Four spinless fermions on a ring with a well

Four spinless fermions (ħ = m = 1) move in the continuum on a ring of circumference 4, with −2 ≤ x ≤ 2, in the potential v(x) = −0.5χ[−0.5, 0.5], where χ is 1 on its interval and 0 elsewhere. They have the Gaussian repulsion w(r) = 0.5 exp(−4r²) along the chord r = (4/π)|sin(πΔx/4)|. E is the lowest level without flux. What does a flux Φ of half a quantum do?

Bounds, including those on one-particle levels, are rounded outwards (lower ones down, upper ones up). Tabulated gaps come from the printed numbers.

The lowest one-particle levels are:
Φ | orbital | free wavenumber | energy to first order in v | certified at least
0 | 1 | 0 | 0 − 0.125 | −0.151
0 | 2, 3 | ±(1/2)π | 1.234 − 0.125 ± 0.080 | 1.045, 1.185
0 | 4, 5 | ±π | 4.935 − 0.125 ± 0 | 4.807, 4.816
0 | 6, 7 | ±(3/2)π | 11.103 − 0.125 ± 0.027 | 10.953, 11.005
½ | 1, 2 | ±(1/4)π | 0.308 − 0.125 ± 0.113 | 0.054, 0.295
½ | 3, 4 | ±(3/4)π | 2.776 − 0.125 ± 0.038 | 2.625, 2.685
½ | 5, 6 | ±(5/4)π | 7.711 − 0.125 ± 0.023 | 7.562, 7.611
Dropping w gives E ≥ −0.151 + 1.045 + 1.185 + 4.807 = 6.886.

A preliminary trial state gives E ≤ 7.16. Bazley's inequality w ≥ P[P(w + c)⁻¹P]⁻¹P − c holds for any projection P and shift c > 0. If P keeps the orbital products with energy under the cutoff 7.16 + 6c, all others stay at or above 7.16, and a finite matrix gives the bound. Projected singly, the pairs in the orbitals (1,2,3,4), even or odd under exchange, would trade means for harmonic means:
pair | number | ⟨w⟩ | 1/⟨1/(w + 0.5)⟩ − 0.5
(1,2) odd | 1 | 0.113 − 0.094 ≈ 0.019 | 0.015
(1,3) odd | 1 | 0.114 − 0.092 ≈ 0.022 | 0.018
(1,4) odd | 1 | 0.116 − 0.057 ≈ 0.059 | 0.049
(2,3) odd | 1 | 0.088 − 0.030 ≈ 0.058 | 0.048
(2,4) odd | 1 | 0.117 − 0.061 ≈ 0.056 | 0.044
(3,4) odd | 1 | 0.116 − 0.062 ≈ 0.054 | 0.043
First order is about 6.886 + 0.019 + 0.022 + 0.059 + 0.058 + 0.056 + 0.054 ≈ 7.154. The cutoff 10.16 keeps two states and gives 7.109. The best trial state's main configurations in the first eight orbitals have these uncertified weights.
orbitals | energy | in that matrix's lowest state | in the best trial state
(1,2,3,4) | −0.151 + 1.045 + 1.185 + 4.807 = 6.886 | 1.0000 | 0.9999
all others | – | under 0.0005 | 0.0001

Rayleigh–Ritz gives upper bounds, and gaps are relative to w's effect, 0.271.
c | cutoff | states | lower | upper | gap | time
0.5 | 10.16 | 2 | 7.109 | 7.158 | 18% | 30 ms
1.5 | 16.16 | 7 | 7.145 | 7.158 | 4.8% | 40 ms
3 | 25.16 | 30 | 7.1539 | 7.1572 | 1.2% | 40 ms
5 | 37.16 | 101 | 7.15633 | 7.15673 | 0.15% | 60 ms
10 | 67.16 | 365 | 7.156660 | 7.156683 | 0.0085% | 0.13 s
20 | 127.16 | 1504 | 7.156669 | 7.156681 | 0.0044% | 1.3 s
So 7.156669 ≤ E ≤ 7.156681. Even without w, the enclosures of the orbital energies would leave a gap of 1.1×10⁻⁵. The trial state has ⟨Σw⟩ ≈ 0.267 and largest natural occupations 1.000, 1.000, 1.000, 1.000.

The same method encloses the other state.
state | bound without w | main orbitals and weight | lower | upper | minus E
lowest level at Φ = ½ | 5.659 | (1,2,3,4), over 99% | 5.928158 | 5.928178 | [−1.228523, −1.228491]
The flux lowers the ground state by between 1.228491 and 1.228523.

Other repulsions give:
w | ground state at Φ = 0 | at Φ = ½ | shift
0.05 exp(−4r²) | [6.91497, 6.91499] | [5.68655, 5.68657] | [−1.22844, −1.22840]
0.125 exp(−4r²) | [6.95540, 6.95542] | [5.72696, 5.72698] | [−1.22846, −1.22842]
0.25 exp(−4r²) | [7.02264, 7.02266] | [5.79418, 5.79420] | [−1.22848, −1.22844]
0.75 exp(−4r²) | [7.29006, 7.29010] | [6.06151, 6.06155] | [−1.22859, −1.22851]